The zero-point energy of springs on a graph of six sites and eight bonds

Each site has a position x and a momentum p = −i∂/∂x. Enclose the lowest eigenvalue E₀ of
  (a) 2H = Σ pᵢ² + x₁² + x₂² + x₃² + x₄² + 3x₅² + 3x₆² + (x₁ − x₂)² + 2(x₂ − x₃)² + 2(x₂ − x₄)² + (x₂ − x₅)² + (x₂ − x₆)² + 2(x₃ − x₆)² + 2(x₄ − x₅)² + (x₅ − x₆)²
  (b) 2H = Σ pᵢ² + 3x₁² + 4x₂² + 2x₃² + 2x₄² + 2x₅² + 2x₆² + (x₁ − x₂)² + 3(x₂ − x₃)² + 3(x₂ − x₄)² + 3(x₂ − x₅)² + 3(x₂ − x₆)² + 3(x₃ − x₆)² + 3(x₄ − x₅)² + 2(x₅ − x₆)²

Bounds are rounded outwards (lower ones down, upper ones up), and the rounded matrix W has its diagonal lowered where the proof needs it. Percentages come from the rounded numbers as printed.

(a) The potential is xᵀKx/2, with K = [[2, −1, 0, 0, 0, 0], [−1, 8, −2, −2, −1, −1], [0, −2, 5, 0, 0, −2], [0, −2, 0, 5, −2, 0], [0, −1, 0, −2, 7, −1], [0, −1, −2, 0, −1, 7]]. Dropping the springs gives E₀ ≥ 2 + √3 ≥ 3.7320, and a product of Gaussians gives E₀ ≤ ½Σ√Kᵢᵢ = 3√2/2 + √5 + √7 ≤ 7.0032. The exact answer is ½ tr √K, so let W be a rounded, symmetric √K. With A = ∇ + Wx and R = K − W², 2H = A†·A + ΣWᵢᵢ + xᵀRx. If R is diagonally dominant then R ⪰ 0, and ½ tr W is a lower bound. The energy of the state exp(−xᵀWx/2) exceeds that by ¼ tr(RW⁻¹), which is at most (tr R)/(4w) if W ⪰ w > 0.

Keeping only the diagonal and the bonds, take W = [[1.2, −0.3, 0, 0, 0, 0], [−0.3, 2.4, −0.4, −0.4, −0.2, −0.2], [0, −0.4, 1.8, 0, 0, −0.4], [0, −0.4, 0, 1.8, −0.4, 0], [0, −0.2, 0, −0.4, 2.4, −0.2], [0, −0.2, −0.4, 0, −0.2, 2.4]].
Then R = [[0.47, 0.08, −0.12, −0.12, −0.06, −0.06], [0.08, 1.75, −0.4, −0.4, −0.24, −0.24], [−0.12, −0.4, 1.44, −0.16, −0.16, −0.4], [−0.12, −0.4, −0.16, 1.44, −0.4, −0.16], [−0.06, −0.24, −0.16, −0.4, 1, −0.08], [−0.06, −0.24, −0.4, −0.16, −0.08, 1]], whose diagonal dominates by 0.03, 0.39, 0.2, 0.2, 0.06, 0.06. So E₀ ≥ 6. Gershgorin's discs give w = 0.9, and E₀ ≤ 6 + 7.1/(4·0.9) = 287/36 ≤ 7.9723, which does not improve on the earlier upper bound.

Take W = [[1.25, −0.25, −0.05, −0.05, 0, 0], [−0.25, 2.7, −0.45, −0.45, −0.25, −0.25], [−0.05, −0.45, 2.1, −0.05, −0.05, −0.45], [−0.05, −0.45, −0.05, 2.1, −0.45, −0.05], [0, −0.25, −0.05, −0.45, 2.5, −0.2], [0, −0.25, −0.45, −0.05, −0.2, 2.5]].
Then R = [[0.37, −0.0575, 0.0525, 0.0525, −0.0875, −0.0875], [−0.0575, 0.1175, 0, 0, 0.025, 0.025], [0.0525, 0, 0.1775, −0.04, 0.005, −0.055], [0.0525, 0, −0.04, 0.1775, −0.055, 0.005], [−0.0875, 0.025, 0.005, −0.055, 0.4425, −0.1075], [−0.0875, 0.025, −0.055, 0.005, −0.1075, 0.4425]], whose diagonal dominates by 0.0325, 0.01, 0.025, 0.025, 0.1625, 0.1625. So E₀ ≥ 6.575. Gershgorin's discs give w = 0.9, and E₀ ≤ 6.575 + 1.7275/(4·0.9) ≤ 7.0549, which does not improve on the earlier upper bound.

Hence 6.575 ≤ E₀ ≤ 7.0032, a gap of 13% of the upper bound on what the springs add (7.0032 − 3.732 = 3.2712). Numerically (uncertified) E₀ ≈ 6.7893, so the lower bound has 50% of the slack.

(b) Now K = [[4, −1, 0, 0, 0, 0], [−1, 17, −3, −3, −3, −3], [0, −3, 8, 0, 0, −3], [0, −3, 0, 8, −3, 0], [0, −3, 0, −3, 10, −2], [0, −3, −3, 0, −2, 10]]. Without springs, E₀ ≥ 1 + 2√2 + √3/2 ≥ 4.6944, and a product of Gaussians gives E₀ ≤ ½Σ√Kᵢᵢ = 1 + 2√2 + √10 + √17/2 ≤ 9.0523.

Keeping only the diagonal and the bonds, take W = [[1.8, −0.2, 0, 0, 0, 0], [−0.2, 3.9, −0.5, −0.5, −0.5, −0.5], [0, −0.5, 2.5, 0, 0, −0.6], [0, −0.5, 0, 2.5, −0.6, 0], [0, −0.5, 0, −0.6, 2.9, −0.4], [0, −0.5, −0.6, 0, −0.4, 2.9]].
Then R = [[0.72, 0.14, −0.1, −0.1, −0.1, −0.1], [0.14, 0.75, −0.1, −0.1, −0.1, −0.1], [−0.1, −0.1, 1.14, −0.25, −0.49, −0.01], [−0.1, −0.1, −0.25, 1.14, −0.01, −0.49], [−0.1, −0.1, −0.49, −0.01, 0.82, 0.07], [−0.1, −0.1, −0.01, −0.49, 0.07, 0.82]], whose diagonal dominates by 0.18, 0.21, 0.19, 0.19, 0.05, 0.05. So E₀ ≥ 8.25. Gershgorin's discs give w = 1.4, and E₀ ≤ 8.25 + 5.39/(4·1.4) = 9.2125, which does not improve on the earlier upper bound.

Take W = [[1.85, −0.15, 0, 0, 0, 0], [−0.15, 3.9, −0.5, −0.5, −0.5, −0.5], [0, −0.5, 2.6, −0.05, −0.1, −0.55], [0, −0.5, −0.05, 2.6, −0.55, −0.1], [0, −0.5, −0.1, −0.55, 2.95, −0.4], [0, −0.5, −0.55, −0.1, −0.4, 2.95]].
Then R = [[0.555, −0.1375, −0.075, −0.075, −0.075, −0.075], [−0.1375, 0.7675, −0.1, −0.1, −0.1, −0.1], [−0.075, −0.1, 0.675, −0.1, 0.0575, −0.2425], [−0.075, −0.1, −0.1, 0.675, −0.2425, 0.0575], [−0.075, −0.1, 0.0575, −0.2425, 0.575, 0], [−0.075, −0.1, −0.2425, 0.0575, 0, 0.575]], whose diagonal dominates by 0.1175, 0.23, 0.1, 0.1, 0.1, 0.1. So E₀ ≥ 8.425. Gershgorin's discs give w = 1.4, and E₀ ≤ 8.425 + 3.8225/(4·1.4) ≤ 9.1076, which does not improve on the earlier upper bound.

Hence 8.425 ≤ E₀ ≤ 9.0523, a gap of 14% of the upper bound on what the springs add (9.0523 − 4.6944 = 4.3579). Numerically E₀ ≈ 8.7599, so the lower bound has 53% of the slack.